The one-dimensional soft-Coulomb model of [H–He–H–H]⁺

Four electrons on a continuous line repel by w(r) = 1/√(r² + 2.25), in atomic units. Fixed nuclei of charges 1, 2, 1 and 1 at x = −6, −2, 2 and 6 attract each with v(x) = −1/√((x + 6)² + 2.25) − 2/√((x + 2)² + 2.25) − 1/√((x − 2)² + 2.25) − 1/√((x − 6)² + 2.25). E is the lowest singlet, and E′ the lowest triplet. Nuclear repulsion is not included.

Bounds, including those on v, orbital energies and Onsager's cost, are rounded outwards (lower ones down, upper ones up). Gaps and the percentage recovered come from the printed numbers.

Cutting the line at ±16 with Neumann conditions can only lower E, and v ≥ −0.342 outside. With one, two, three or four electrons out there, their repulsion dropped and the rest bounded as below, the energy is at least −3.719 − 0.342 = −4.061, −2.858 − 2 × 0.342 = −3.542, −1.662 − 3 × 0.342 = −2.688 or −4 × 0.342 = −1.368. So a lower bound for |x| < 16 holds on the whole line, up to −4.061.

At the nuclei, v(−6) = −2/3 − 2/√18.25 − 1/√66.25 − 1/√146.25 = −1.340, v(−2) = −1/√18.25 − 4/3 − 1/√18.25 − 1/√66.25 = −1.924, v(2) = −1/√66.25 − 2/√18.25 − 2/3 − 1/√18.25 = −1.492 and v(6) = −1/√146.25 − 2/√66.25 − 1/√18.25 − 2/3 = −1.229. Inside the cuts, orbitals 1 to 5 have energies of at least −1.662, −1.366, −1.224, −1.089, −0.959. Dropping w gives E ≥ −2 × 1.662 − 2 × 1.366 = −6.056.

Onsager: w is positive definite, so the four electrons with countercharges 0.7, 1.4, 0.9 and 0.7 at −6, −2, 2 and 6 have energy ≥ 0, self-terms included. In place of their repulsion, v becomes −0.3/√((x + 6)² + 2.25) − 0.6/√((x + 2)² + 2.25) − 0.1/√((x − 2)² + 2.25) − 0.3/√((x − 6)² + 2.25), at a cost of ½(4 + 0.7² + 1.4² + 0.9² + 0.7²)w(0) + 2.87w(4) + 1.61w(8) + 0.49w(12) ≤ 3.494. The new levels inside the cuts give E ≥ −2 × 0.410 − 2 × 0.283 − 3.494 = −4.880, recovering 66% of w's effect (about 1.77).

A preliminary trial state gives E ≤ −4.28. Bazley's inequality w ≥ P[P(w + c)⁻¹P]⁻¹P − c holds for any projection P and shift c > 0. If P keeps the orbital products with energy under the cutoff −4.28 + 6c, all others stay at or above −4.28, and a finite matrix gives the bound. Projected singly, the pairs in the orbitals (1,1,2,2), even or odd under exchange, would trade means for harmonic means:
pair | number | ⟨w⟩ | 1/⟨1/(w + 0.05)⟩ − 0.05
(1,1) even | 1 | 0.507 | 0.467
(1,2) odd | 3 | 0.345 − 0.050 ≈ 0.295 | 0.264
(1,2) even | 1 | 0.345 + 0.050 ≈ 0.395 | 0.334
(2,2) even | 1 | 0.373 | 0.290
First order is about −6.056 + 0.507 + 3 × 0.295 + 0.395 + 0.373 ≈ −3.896. The cutoff −3.98 keeps 397 singlets and gives −4.291. The best trial state's main configurations in the first eight orbitals have these uncertified weights.
orbitals | energy | in that matrix's lowest state | in the best trial state
(1,1,2,4) | −2 × 1.662 − 1.366 − 1.089 = −5.779 | 0.3968 | 0.3950
(1,1,2,2) | −2 × 1.662 − 2 × 1.366 = −6.056 | 0.1742 | 0.1734
(1,1,4,4) | −2 × 1.662 − 2 × 1.089 = −5.502 | 0.0658 | 0.0654
(1,1,3,3) | −2 × 1.662 − 2 × 1.224 = −5.772 | 0.0654 | 0.0641
(1,2,3,4) | −1.662 − 1.366 − 1.224 − 1.089 = −5.341 | 0.0368 | 0.0381
(1,1,3,5) | −2 × 1.662 − 1.224 − 0.959 = −5.507 | 0.0386 | 0.0380
(1,2,2,3) | −1.662 − 2 × 1.366 − 1.224 = −5.618 | 0.0344 | 0.0352
all others | – | 0.1880 | 0.1908

Rayleigh–Ritz with walls at ±16 gives upper bounds, and gaps are relative to w's effect, 1.77.
c | cutoff | Neumann states | lower | upper | gap | time
0.05 | −3.98 | 397 | −4.2909 | −4.2888 | 0.12% | 0.18 s
0.2 | −3.08 | 1556 | −4.28964 | −4.28919 | 0.025% | 1.5 s
So −4.28964 ≤ E ≤ −4.28919. The trial state has ⟨Σw⟩ ≈ 1.41 and largest natural occupations 1.940, 1.554, 0.420, 0.068, with 0.77, 1.63, 0.83 and 0.77 electrons nearest to x = −6, −2, 2 and 6.

The same method encloses the other state.
state | bound without w (inside the cuts) | main orbitals and weight | lower | upper | minus E
lowest triplet | −5.914 | (1,1,2,3), 31% | −4.27604 | −4.27523 | [0.01315, 0.01441]

Moving the four nuclei gives:
spacings | nuclear repulsion | that plus E | E′ − E (≥ 0 by Lieb–Mattis)
3, 3, 3 | 5w(3) + 3w(6) + w(9) = 2.0854 | [−2.7124, −2.7110] | [0.0496, 0.0527]
3.5, 3.5, 3.5 | 5w(3.5) + 3w(7) + w(10.5) = 1.8264 | [−2.6951, −2.6938] | [0.0255, 0.0294]
4, 4, 4 | 5w(4) + 3w(8) + w(12) = 1.621678 | [−2.66797, −2.66751] | [0.01315, 0.01441]
4.5, 4.5, 4.5 | 5w(4.5) + 3w(9) + w(13.5) = 1.4565 | [−2.6417, −2.6395] | [0.0039, 0.0087]
5.5, 5.5, 5.5 | 5w(5.5) + 3w(11) + w(16.5) = 1.2076 | [−2.5957, −2.5929] | [0, 0.0042]
The total rises at each step outwards.